A stack of four layers of electrons

Fermions with the Coulomb interaction fill parallel planes, each with density 1/(πr_s²) and a neutralizing background in that plane, with no tunnelling. In Hartree units, we bound the ground-state energy per particle, ε, for d = 1.5, 5 and 10.

Layer | Height z | Charge | r_s | Flavours | Principal masses
1 | 0 | −1 | 5 | 2 | 1
2 | d | −1 | 4 | 1 | 5
3 | 3d | −1 | 4 | 2 | 0.5
4 | 4d | −1 | 5 | 1 | 2, 8

Bounds on ε are rounded outwards (lower ones down, upper ones up). Gaps and the trial's gain come from the printed numbers.

A layer with ν flavours has kinetic energy at least t = 1/(ν m r_s²), and its Fermi sea has the exchange energy −8/(3π√ν r_s), with m the masses' geometric mean and exchange reduced by the ellipse. From above, each layer is independently a sea, a polarized sea or a crystal (a polarized determinant of Gaussians on a triangular lattice). Let x be its share of the particles.

Layer | Share x | t | Exchange | Best state | Kinetic | Potential
1 | 16/82 | 0.0200 | −0.120 | crystal | 0.0504 | −0.1833
2 | 25/82 | 0.0125 | −0.212 | crystal | 0.0296 | −0.2532
3 | 25/82 | 0.0625 | −0.150 | sea | 0.0625 | −0.1501
4 | 16/82 | 0.0100 | −0.165 | crystal | 0.0250 | −0.1988
So Σxt = 0.0287 and ε ≤ −0.154.

From below (Onsager, Lieb–Narnhofer), smear each charge of layer i, and its background, over a ball of radius Rᵢ, and let zᵢⱼ be the layers' distances. By Newton's theorem that can only lower repulsion. The smeared energy is positive, once the self-energies 3x/(5R) are added. A sheet's potential is −2πn|z|, so unsmearing the backgrounds costs xᵢ⟨|zᵢⱼ + h − h′| − zᵢⱼ⟩/r_s,j² for each ordered pair of layers, h and h′ being heights in their balls. Within a layer that's 18xR/(35r_s²). For hollow shells 3/5 and 18/35 become 1/2 and 2/3.

d = 1.5 | 1 | 2 | 3 | 4
R | 3.5 | 3.2 | 3.2 | 3.5
R/r_s | 0.70 | 0.80 | 0.80 | 0.70
self-energy | 0.0334 | 0.0572 | 0.0572 | 0.0334
own background | 0.0140 | 0.0314 | 0.0314 | 0.0140
The overlap 1–2 (3.5 + 3.2 > 1.5) costs 0.0149, 3–4 (3.2 + 3.5 > 1.5) costs 0.0149, 2–3 (3.2 + 3.2 > 3) costs 0.0042, 1–3 (3.5 + 3.2 > 4.5) costs 0.0003 and 2–4 (3.2 + 3.5 > 4.5) costs 0.0003. The remaining overlap 1–4 costs less than 0.0001. So ε ≥ 0.0287 − 0.1812 − 0.0908 − 0.0347, which certifies −0.278.

d = 5 | 1 | 2 | 3 | 4
R | 4.7 | 4.1 | 4.1 | 4.7
R/r_s | 0.94 | 1.0 | 1.0 | 0.94
self-energy | 0.0249 | 0.0446 | 0.0446 | 0.0249
own background | 0.0189 | 0.0402 | 0.0402 | 0.0189
The overlap 1–2 (4.7 + 4.1 > 5) costs 0.0014 and 3–4 (4.1 + 4.7 > 5) costs 0.0014. So ε ≥ 0.0287 − 0.1390 − 0.1182 − 0.0028, which certifies −0.232.

d = 10 | 1 | 2 | 3 | 4
R | 5.4 | 4.3 | 4.3 | 5.4
R/r_s | 1.1 | 1.1 | 1.1 | 1.1
self-energy | 0.0217 | 0.0425 | 0.0425 | 0.0217
own background | 0.0217 | 0.0421 | 0.0421 | 0.0217
No two layers' balls overlap. So ε ≥ 0.0287 − 0.1284 − 0.1276, which certifies −0.228.

ε ≥ | d = 1.5 | d = 5 | d = 10
equal shells | −0.293 (R = 2.6) | −0.243 (R = 3.5) | −0.239 (R = 3.7)
unequal shells | −0.292 | −0.242 | −0.238
unequal balls | −0.278 | −0.232 | −0.228
best gap/0.183, the trial's gain over Σxt | 68% | 43% | 40%